Temple and Lehmann bounds for a Coulomb-plus-logarithmic potential for bottomonium in the s wave

In the continuum in three dimensions, H = −0.2∇² + V(r), in GeV and GeV⁻¹, for two quarks of mass 5, with V(r) = −0.3/r + 0.6 ln r. Bound the lowest level E with ℓ = 0, using N-term polynomials in r times r e^(−1.75r) or in r² times r e^(−0.9r²) as reduced radial functions. Errors are relative to the kinetic energy.

Bounds are rounded outwards (lower ones down, upper ones up), and Temple's parameter ρ is rounded down. Errors and the gap come from the printed numbers.

Temple's bound, E ≥ ⟨H⟩ − σ²/(ρ − ⟨H⟩) with σ² = ⟨H²⟩ − ⟨H⟩², follows from (H − E)(H − ρ) ≥ 0. It needs a ρ above ⟨H⟩ and no higher than the rest of this sector's spectrum. Interval arithmetic shows V ≥ 0.8018 − 1.14/r. That Coulomb potential, a constant plus 0.2[−b/r] with b = 5.7, adds 0.2[−b²/(2n + 2)²] to that constant for n nodes. It therefore has its second level at 0.8018 + 0.2[−(5.7/4)²] ≈ 0.3957, so take ρ = 0.39. For reference, node counting gives −0.125015327 < E < −0.125015326, with a kinetic energy near 0.545. The tables give the N-term Ritz upper bound, that state's variance and Temple bound, and Lehmann's lower bound. Brackets give errors from the middle of the node count's interval.

For u = r e^(−1.75r), Hu/u = 0.4/r − 0.6125 + 0.6 ln r. ⟨1/r⟩ = 7/4 = 1.75 and ⟨ln r⟩ ≈ −0.329979, so ⟨H⟩ ≈ −0.110487. The square is 0.16/r² − 0.49/r + 0.37515625 + 0.36 ln²(r) + 0.48 ln(r)/r − 0.735 ln r, so ⟨H²⟩ ≈ 0.9800000 − 0.8575000 + 0.3751563 + 0.1813752 − 0.6971821 + 0.2425343 ≈ 0.224384 and σ² ≈ 0.21218. Temple subtracts 0.21218/0.50049 ≈ 0.4239.
With u normalized and ru added, the matrices of 1, H and H² are S ≈ [[1, 0.857143], [0.857143, 0.979592]], H ≈ [[−0.110487, −0.123275], [−0.123275, 0.0917677]] and G ≈ [[0.224384, −0.241358], [−0.241358, 0.432956]]. From the unrounded entries, Ritz's equation is λ² − 0.795692λ − 0.103455 ≈ 0. Lehmann's bound, the best Temple bound in the span, is the root below ρ of det(G − ρH − λ(H − ρS)), here λ² − 7.07346λ − 1.07476 ≈ 0.
N | Ritz | its σ² | its Temple bound | Lehmann
1 | −0.110 (2.8%) | 0.2122 | −0.535 (75%) | −0.535 (75%)
2 | −0.113 (2.2%) | 0.125 | −0.362 (43%) | −0.149 (4.4%)
3 | −0.1238 (0.22%) | 0.0151 | −0.154 (5.3%) | −0.1300 (0.91%)
4 | −0.124986 (0.0054%) | 0.00101 | −0.1270 (0.36%) | −0.12556 (0.10%)
6 | −0.1250143 (0.00019%) | 0.000300 | −0.12560 (0.11%) | −0.12525 (0.043%)
8 | −0.12501456 (0.00014%) | 0.000229 | −0.12546 (0.082%) | −0.12515 (0.025%)
At N = 8 (0.2 s), the Ritz state's innermost 1% of probability carries 97% of σ², and its outermost 1% carries under 1%. The node count's ρ = 0.579 would take Lehmann's bound to −0.125105 (0.016%).

For u = r e^(−0.9r²), Hu/u = −0.3/r + 1.08 − 0.648r² + 0.6 ln r. ⟨1/r⟩ = 1.2√5/√π ≈ 1.5138795, ⟨r²⟩ = 5/6 ≈ 0.83333333 and ⟨ln r⟩ ≈ −0.27564835, so ⟨H⟩ ≈ −0.0795529. The square is 0.09/r² − 0.648/r + 1.1664 + 0.3888r − 1.39968r² + 0.419904r⁴ + 0.36 ln²(r) − 0.36 ln(r)/r + 1.296 ln r − 0.7776r² ln r, so ⟨H²⟩ ≈ 0.324000 − 0.980994 + 1.166400 + 0.326998 − 1.166400 + 0.486000 + 0.111486 + 0.317461 − 0.357240 − 0.037380 ≈ 0.19033 and σ² ≈ 0.18400. Temple subtracts 0.18400/0.46955 ≈ 0.3919.
Adding r²u gives S ≈ [[1, 0.833333], [0.833333, 1.15741]], H ≈ [[−0.0795529, −0.0734708], [−0.0734708, 0.356933]] and G ≈ [[0.190331, 0.0881378], [0.0881378, 0.573106]]. From the unrounded entries, Ritz's equation is λ² − 0.836588λ − 0.0729929 ≈ 0. Lehmann's is λ² − 1.14984λ − 0.720169 ≈ 0.
N | Ritz | its σ² | its Temple bound | Lehmann
1 | −0.079 (8.4%) | 0.184 | −0.472 (64%) | −0.472 (64%)
2 | −0.079 (8.4%) | 0.1819 | −0.467 (63%) | −0.451 (60%)
3 | −0.111 (2.6%) | 0.134 | −0.379 (47%) | −0.321 (36%)
4 | −0.1124 (2.3%) | 0.132 | −0.376 (46%) | −0.320 (36%)
6 | −0.1188 (1.1%) | 0.111 | −0.337 (39%) | −0.282 (29%)
8 | −0.1211 (0.72%) | 0.0976 | −0.313 (34%) | −0.264 (26%)
At N = 8 (1.2 s), the Ritz state's innermost 1% of probability carries 78% of σ², and its outermost 1% carries 1%.

With ρ = 0.39, the tables give at best −0.12515 ≤ E ≤ −0.12501456, a gap of 0.025%.